Two coupled potential curves

(a) A particle on the line with two internal states has H = −d²/dx² + [[V₁, C], [C, V₂]] (ħ²/2m = 1), with V₁ = x², V₂ = 4x² − 6x + 1 and C = x. Enclose its lowest energy E₀.
(b) As in (a), with V₂ = 4x² − 6x + 2.
(c) As in (a), with V₂ = 4x² − 6x + 4.

Bounds are rounded outwards (lower ones down, upper ones up). Gaps and percentages come from the rounded numbers as printed.

(a) Each channel obeys −d²/dx² ≥ W′ − W² with a W of its own. So with Uᵢ = Vᵢ + Wᵢ′ − Wᵢ², H ≥ E if U₁ > E and (U₁ − E)(U₂ − E) ≥ C² everywhere.

Take W₁ = W₂ = 2x/3 − 2/3, and E = −1. Then
  U₁ − E = 5x²/9 + 8x/9 + 11/9 = (5/9)(x + 4/5)² + 13/15
  U₂ − E = 32x²/9 − 46x/9 + 20/9
  (U₁ − E)(U₂ − E) − C² = 160x⁴/81 + 26x³/81 + x²/27 − 346x/81 + 220/81 = (160/81)(x² + 13x/160 − 1/2)² + (1369/720)(x − 40/37)² + 47x²/480
so E₀ ≥ −1.

Take W₁ = 3x/4 − 3/8 and W₂ = 7x/4 − 3/2, and E = −1/16. Then
  U₁ − E = 7x²/16 + 9x/16 + 43/64 = (7/16)(x + 9/14)² + 55/112
  U₂ − E = 15x²/16 − 3x/4 + 9/16
  (U₁ − E)(U₂ − E) − C² = 105x⁴/256 + 51x³/256 − 559x²/1024 − 3x/16 + 387/1024 = (105/256)(x² + 17x/70 − 7/10)² + (37/8960)(x − 861/148)² + 5637/151552
so E₀ ≥ −1/16 > −0.07.

Upper bound. Put exp(−a(x − bᵢ)²/2) in channel i, with overlap exp(−a(b₁ − b₂)²/4). For a = 7/4, b₁ = 3/4 and b₂ = 3/4, the channels' energies are 7/8 + 2/7 + 9/16 = 193/112 and 7/8 + 8/7 − 5/4 = 43/56, and their coupling is 3/4. So E₀ ≤ 279/224 − √((107/224)² + 9/16) < 0.36.

So −0.07 ≤ E₀ ≤ 0.36, a gap of 24% of the height above the lower adiabatic curve's minimum (1.82). Numerically (uncertified) E₀ ≈ 0.285. On the same scale the lower bounds −1.00 and −0.07 miss it by 71% and 20%, and the upper by 4.1%.

(b) Take W₁ = W₂ = x/2 − 1/2, and E = −1/3. Then
  U₁ − E = 3x²/4 + x/2 + 7/12 = (3/4)(x + 1/3)² + 1/2
  U₂ − E = 15x²/4 − 11x/2 + 31/12
  (U₁ − E)(U₂ − E) − C² = 45x⁴/16 − 9x³/4 + 3x²/8 − 23x/12 + 217/144 = (45/16)(x² − 2x/5 − 1/3)² + (9/5)(x − 20/27)² + 67/324
so E₀ ≥ −1/3 > −0.34.

Take W₁ = 3x/4 − 1/8 and W₂ = 7x/4 − 3/2, and E = 7/16. Then
  U₁ − E = 7x²/16 + 3x/16 + 19/64 = (7/16)(x + 3/14)² + 31/112
  U₂ − E = 15x²/16 − 3x/4 + 17/16
  (U₁ − E)(U₂ − E) − C² = 105x⁴/256 − 39x³/256 − 407x²/1024 − 3x/128 + 323/1024 = (x − 1)²[(513/1280)(x + 5/6)² + 3x²/320] + (1/4)(x − 69/256)² + 4967/262144
so E₀ ≥ 7/16 > 0.43.

For a = 1, b₁ = 0 and b₂ = 1, the channels' energies are 1/2 + 1/2 = 1 and 1/2 + 2 = 5/2, and their coupling is e^(−1/4)/2. So E₀ ≤ 7/4 − √((3/4)² + e^(−1/2)/4) < 0.91.

So 0.43 ≤ E₀ ≤ 0.91, a gap of 33% of the height above the lower adiabatic curve's minimum (1.45). Numerically (uncertified) E₀ ≈ 0.739. On the same scale the lower bounds −0.34 and 0.43 miss it by 74% and 21%, and the upper by 12%.

(c) Take W₁ = W₂ = 7x/10 − 1/10, and E = 5/8. Then
  U₁ − E = 51x²/100 + 7x/50 + 13/200 = (51/100)(x + 7/51)² + 113/2040
  U₂ − E = 351x²/100 − 293x/50 + 813/200
  (U₁ − E)(U₂ − E) − C² = 17901x⁴/10000 − 6243x³/2500 + 4809x²/10000 + 941x/5000 + 10569/40000 = (17901/10000)(x² − 4162x/5967 − 1/6)² + (1083/17875)(x − 143/76)² + 12787x²/87516
so E₀ ≥ 5/8 = 0.625.

Take W₁ = 4x/5 and W₂ = 9x/5 − 7/5, and E = 23/30. Then
  U₁ − E = 9x²/25 + 1/30
  U₂ − E = 19x²/25 − 24x/25 + 461/150
  (U₁ − E)(U₂ − E) − C² = 171x⁴/625 − 216x³/625 + 247x²/1875 − 4x/125 + 461/4500 = (171/625)x²(x − 12/19)² + (161/7125)(x − 114/161)² + 66013/724500
so E₀ ≥ 23/30 > 0.766.

For a = 1, b₁ = 0 and b₂ = 1, the channels' energies are 1/2 + 1/2 = 1 and 1/2 + 2 + 2 = 9/2, and their coupling is e^(−1/4)/2. So E₀ ≤ 11/4 − √((7/4)² + e^(−1/2)/4) < 0.958.

So 0.766 ≤ E₀ ≤ 0.958, a gap of 21% of the height above the lower adiabatic curve's minimum (0.905). Numerically (uncertified) E₀ ≈ 0.9048. On the same scale the lower bounds 0.625 and 0.766 miss it by 31% and 15%, and the upper by 5.9%.